Five electrons on a sphere

Five electrons move on a continuous sphere of radius R = 1.5 bohr. In units of R and ħ²/mR², and with angular momenta l, H = Σ½lᵢ² + ΣV over ten pairs, with V = 1.5/r along the chord r. E is the lowest level of symmetry ⁴Fᵉ.

Bounds are rounded outwards (lower ones down, upper ones up). Gaps come from the printed numbers.

Shells l = 0, 1, 2, 3, … have energies 0, 1, 3, 6, … This symmetry first occurs in the configuration s²p²d, and has 1, 1, 7, 5, 3, 8, 13, … multiplets at kinetic energies 5, 7, 8, 9, 10, 11, 12, … So r ≤ 2 gives E ≥ 5 + 10 × 0.75 = 12.5.

In Legendre polynomials 1/r = ΣPₖ and r = 4/3 − (4/5)P₁ − (4/21)P₂ − (4/45)P₃ − … By exchange symmetry and angular momentum J, that state and the first of some other symmetries have these numbers of pairs.
pair | J | ⟨1/r⟩ = ⟨P₀⟩ + ⟨P₁⟩ + … | ⟨r⟩ | ⁴Fᵉ | ⁴Dᵉ | ²Gᵉ | ²Dᵉ
s², symmetric | 0 | 1 | 4/3 | 1 | 1 | 1 | 0
sp, antisymmetric | 1 | 1 − 1/3 = 2/3 | 8/5 | 3 | 3 | 3 | 3
sp, symmetric | 1 | 1 + 1/3 = 4/3 | 16/15 | 1 | 1 | 1 | 1
sd, antisymmetric | 2 | 1 + 0 − 1/5 = 4/5 | 48/35 | 3/2 | 3/2 | 3/2 | 0
sd, symmetric | 2 | 1 + 0 + 1/5 = 6/5 | 136/105 | 1/2 | 1/2 | 1/2 | 0
p², antisymmetric | 1 | 1 + 0 − 1/5 = 4/5 | 48/35 | 1 | 1 | 0 | 3
p², symmetric | 0 | 1 + 0 + 2/5 = 7/5 | 44/35 | 0 | 0 | 0 | 1/3
p², symmetric | 2 | 1 + 0 + 1/25 = 26/25 | 232/175 | 0 | 0 | 1 | 8/3
pd, antisymmetric | 1 | 1 − 1/15 + 1/5 − 9/35 = 92/105 | 48/35 | 0 | 9/10 | 0 | 0
pd, antisymmetric | 2 | 1 + 1/5 − 1/5 − 3/35 = 32/35 | 128/105 | 2/3 | 1/6 | 0 | 0
pd, antisymmetric | 3 | 1 − 2/5 + 2/35 − 3/245 = 158/245 | 1208/735 | 4/3 | 14/15 | 3/2 | 0
pd, symmetric | 3 | 1 + 2/5 + 2/35 + 3/245 = 72/49 | 736/735 | 0 | 0 | 1/2 | 0
For ⁴Fᵉ, first order is 5 + 1.5 × (1.0000 + 2.0000 + 1.3333 + 1.2000 + 0.6000 + 0.8000 + 0.6095 + 0.8599), so E ≤ 17.605. Bazley's V ≥ Π(ΠV⁻¹Π)⁻¹Π, with Π projecting on this configuration, puts 1/⟨r⟩ for ⟨1/r⟩, giving 5 + 1.5 × (0.7500 + 1.8750 + 0.9375 + 1.0938 + 0.3860 + 0.7292 + 0.5469 + 0.8113) ≈ 15.695, but the untouched levels start at 7, so only that much is proved.

Projecting V + c on all products under a kinetic cut leaves the others above cut − 10c. For example 1/(V + 0.5) ≈ 0.597 − 0.273P₁ − 0.105P₂ − 0.0541P₃ − … Against Rayleigh–Ritz there, relative to the Coulomb shift 11.9:
cut | multiplets | c | lower | upper | gap | time
8 | 2 | 0 | 8.000 | 17.512 | 80% | 20 ms
9 | 9 | 0 | 9.000 | 17.233 | 69% | 60 ms
12 | 25 | 0 | 12.000 | 17.076 | 43% | 0.15 s
15 | 72 | 0 | 15.000 | 16.989 | 17% | 0.35 s
18 | 161 | 0.1 | 16.701 | 16.952 | 2.1% | 0.77 s
22 | 332 | 0.5 | 16.749 | 16.932 | 1.5% | 2.2 s
At the last cut c = 0 would give 16.731. Altogether 16.749 ≤ E ≤ 16.932. In the trial state's main configurations, the projected (and trial) state has weight 0.913 (0.878) in s²p²d, 0.040 (0.054) in sp²d², 0.020 (0.027) in p⁴d, 0.012 (0.017) in sp³f and 0.004 (0.007) in spd²f, and its pairs average P₁ ≈ −0.150 (−0.154), P₂ ≈ −0.068 (−0.074) and P₃ ≈ −0.008 (−0.012).

The same method encloses those other symmetries' lowest levels.
symmetry | first in | first order | lowest level | against E
⁴Dᵉ | s²p²d | 5 + 1.5 × (1.0000 + 2.0000 + 1.3333 + 1.2000 + 0.6000 + 0.8000 + 0.7886 + 0.1524 + 0.6019) ≈ 17.714 | [16.76, 17.01] | order undecided
²Gᵉ | s²p²d | 5 + 1.5 × (1.0000 + 2.0000 + 1.3333 + 1.2000 + 0.6000 + 1.0400 + 0.9673 + 0.7347) ≈ 18.313 | [17.07, 17.44] | 0.138 to 0.691 above
²Dᵉ | sp⁴ | 4 + 1.5 × (2.0000 + 1.3333 + 2.4000 + 0.4667 + 2.7733) ≈ 17.460 | [15.98, 16.30] | 0.449 to 0.952 below